A lower bound worked in full for HBF, (3e, 3o)

The model geometry is Cs, with these bond lengths in Å: B–F 1.30; B–H 1.22. Angle: H–B–F 121°. H is the Coulomb Hamiltonian of 3 electrons in the 3 natural orbitals of a ²A′ CASSCF/def2-SVP solution, with 6 inner orbitals (6 a′) kept full.

Orbitals (Cs labels; main atomic weights; outer means beyond the valence shells):
1 (a″): F 2pπ
2 (a′): on B; B 2p 62%, B 2s 31%
3 (a″): partly outer F p

With E_pq = Σ_σ a†_pσ a_qσ, and leaving out the constant energy of the nuclei and inner orbitals, H = Σ h_pq E_pq + ½ Σ (pq|rs)(E_pq E_rs − δ_qr E_ps). The integrals below, rounded to whole millihartrees (mEh), define this finite model, whose lower bounds say nothing about the continuum. Those not related to them by permutation symmetry are zero.
h₁₁ = −1833, h₂₂ = −1006, h₃₃ = −606, h₁₃ = 244
(11|11) = 821, (22|22) = 507, (33|33) = 607, (11|22) = 320, (11|33) = 676, (22|33) = 342
(12|12) = 4, (13|13) = 182, (23|23) = 14
(11|13) = −241, (12|23) = 4, (13|22) = 5, (13|33) = −173

Enclose its lowest doublet energy E by a trial state and a certificate short enough to check.

Energy bounds are rounded outwards (lower ones down, upper ones up), and floors on eigenvalues and the certificate's constant are rounded down. Gaps come from the printed energies.

The determinant Φ with occupations |210⟩ has E₀ = 2h₁₁ + h₂₂ + (11|11) + 2(11|22) − (12|12) = −3215. These orthogonal functions have its spin:
E₃₁²Φ/2, with coupling to Φ (13|13) = 182, lies −2h₁₁ + 2h₃₃ − (11|11) + (33|33) − 2(11|22) + 2(22|33) + (12|12) − (23|23) = 2274 above it
On Φ and these, H − E₀ has the lower triangle [0; 182, 2274]. The coefficients 1, −0.08 give E ≤ −3215 − 14.5664/1.0064 ≤ −3229.47. Full CI, which is numerically exact, gives E ≤ −3229.503, so the correlation energy E₀ − E is 14.503 mEh.

On 3 electrons, H is a sum over pairs of K = (h + h′)/2 + v, where h and h′ act on the pair's two electrons and v is their repulsion. A doublet has on average 1.5 singlet and 1.5 triplet pairs. Each costs at least K's lowest eigenvalue for its spin (the D condition). The normalized pair 11 has 2×(−1833)/2 + 821 = −1012.0, and 12 has (−1833 − 1006)/2 + 320 ± 4. Here are K's blocks, as rounded lower triangles, each with a floor on its eigenvalues that was proved by exact elimination.
Singlet 11, 13, 22, 33: [−1012.0; −168.3, −361.5; 4.0, 5.7, −499.0; 182.0, −72.1, 14.0, 1.0] ≥ −1077.1
Singlet 12, 23: [−1095.5; 131.0, −450.0] ≥ −1121.1
Triplet 12, 23: [−1103.5; −123.0, −478.0] ≥ −1126.9
Triplet 13: −725.5
So E ≥ −1.5×1121.1 − 1.5×1126.9 = −3372.0, a gap of 983% of the correlation energy.

Holes give the Q condition. The full shell has the Fock elements F₁₁ = −1833 + 821 + 2×320 − 4 + 2×676 − 182 = 794, F₂₂ = −1006 + 507 + 2×320 − 4 + 2×342 − 14 = 807, F₃₃ = −606 + 607 + 2×676 − 182 + 2×342 − 14 = 1841 and F₁₃ = −164, and the energy tr(h + F) = −3. Its 3 holes have −F for h and the same repulsion, and form 1.5 singlet and 1.5 triplet pairs.
Singlet 11, 13, 22, 33: [27.0; −224.9, −459.5; 4.0, 5.7, −300.0; 182.0, −128.7, 14.0, −1234.0] ≥ −1272.0
Singlet 12, 23: [−476.5; 91.0, −968.0] ≥ −984.4
Triplet 12, 23: [−484.5; −83.0, −996.0] ≥ −1009.2
Triplet 13: −823.5
So E ≥ −3 − 1.5×1272.0 − 1.5×1009.2 = −3424.8, a gap of 1347%.

Subtracting squares first does better. Let γ_pq = ⟨E_pq⟩ and Γ_pq,rs = Σ_στ ⟨a†_pσ a†_qτ a_sτ a_rσ⟩ = Γ_qp,sr = Γ_rs,pq in a real state, so that ⟨H⟩ = Σ h_pq γ_pq + ½ Σ (pr|qs) Γ_pq,rs. ‖B‖² is ⟨B†B⟩ summed over any spin components, and σ_pq = a†_p σ a_q with Pauli's matrices.
s₁ = ‖E₁₃ + 0.69E₂₂ + 0.08E₃₁ − 0.69‖² = 0.4761 + 0.0064γ₁₁ − 0.4761γ₂₂ + γ₃₃ − 1.4904γ₁₃ + 1.0064Γ₁₃,₃₁ + 0.4761Γ₂₂,₂₂ + 0.16Γ₁₁,₃₃ + 1.4904Γ₁₂,₃₂
s₂ = ‖σ₁₃ − 0.08σ₃₁ − 0.01σ₂₂‖² = 0.0192γ₁₁ + 0.0003γ₂₂ + 3γ₃₃ − 2.0128Γ₁₃,₁₃ − 1.0064Γ₁₃,₃₁ − 0.0003Γ₂₂,₂₂ + 0.48Γ₁₁,₃₃ + 0.0368Γ₁₂,₂₃ + 0.0184Γ₁₂,₃₂
s₃ = ‖σ₃₃‖² = 3γ₃₃ − 3Γ₃₃,₃₃

In ⟨H⟩ − 335.8s₁ − 263s₂ − 42.6s₃, these coefficients change:
constant: −0.4761×335.8 ≥ −159.88
γ₁₁: −1833 − 0.0064×335.8 − 0.0192×263 ≈ −1840.2
γ₂₂: −1006 + 0.4761×335.8 − 0.0003×263 ≈ −846.2
γ₃₃: −606 − 335.8 − 3×263 − 3×42.6 = −1858.6
γ₁₃: 488 + 1.4904×335.8 ≈ 988.48
Γ₁₃,₁₃: 676 + 2.0128×263 ≈ 1205.37
Γ₁₃,₃₁: 182 − 1.0064×335.8 + 1.0064×263 ≈ 108.73
Γ₂₂,₂₂: 253.5 − 0.4761×335.8 + 0.0003×263 ≈ 93.7
Γ₃₃,₃₃: 303.5 + 3×42.6 = 431.3
Γ₁₁,₃₃: 182 − 0.16×335.8 − 0.48×263 ≈ 2.03
Γ₁₂,₂₃: 8 − 0.0368×263 ≈ −1.68
Γ₁₂,₃₂: 10 − 1.4904×335.8 − 0.0184×263 ≈ −495.32
Sharing each, unrounded, among its equal moments gives new integrals, and a new K.
Singlet 11, 13, 22, 33: [−1019.20; 8.65, −535.30; 4.00, 5.66, −658.80; 2.03, 104.82, 14.00, −996.00] ≥ −1019.40
Singlet 12, 23: [−1019.20; −1.38, −996.40] ≥ −1019.29
Triplet 12, 23: [−1027.20; −0.30, −1024.40] ≥ −1027.24
Triplet 13: at least −752.77
So E ≥ −159.88 − 1.5×1019.40 − 1.5×1027.24 = −3229.84, a gap of 2.3%, and with the short trial state −3229.84 ≤ E ≤ −3229.47.

What each square buys, with the weights optimized afresh each time:
square | E ≥ with those up to it | E ≥ with all but it
s₁ | −3254.1 | −3371.9
s₂ | −3243.3 | −3245.1
s₃ | −3229.9 | −3243.3

A semidefinite program over all squares of aa, a†a† and a†a (DQG) certifies −3229.555 (a gap of 0.36%, in 0.01 s). Adding T1 and T2′, the sums of two squares of cubic operators whose three-electron terms cancel, gives −3229.504 (exact but for rounding).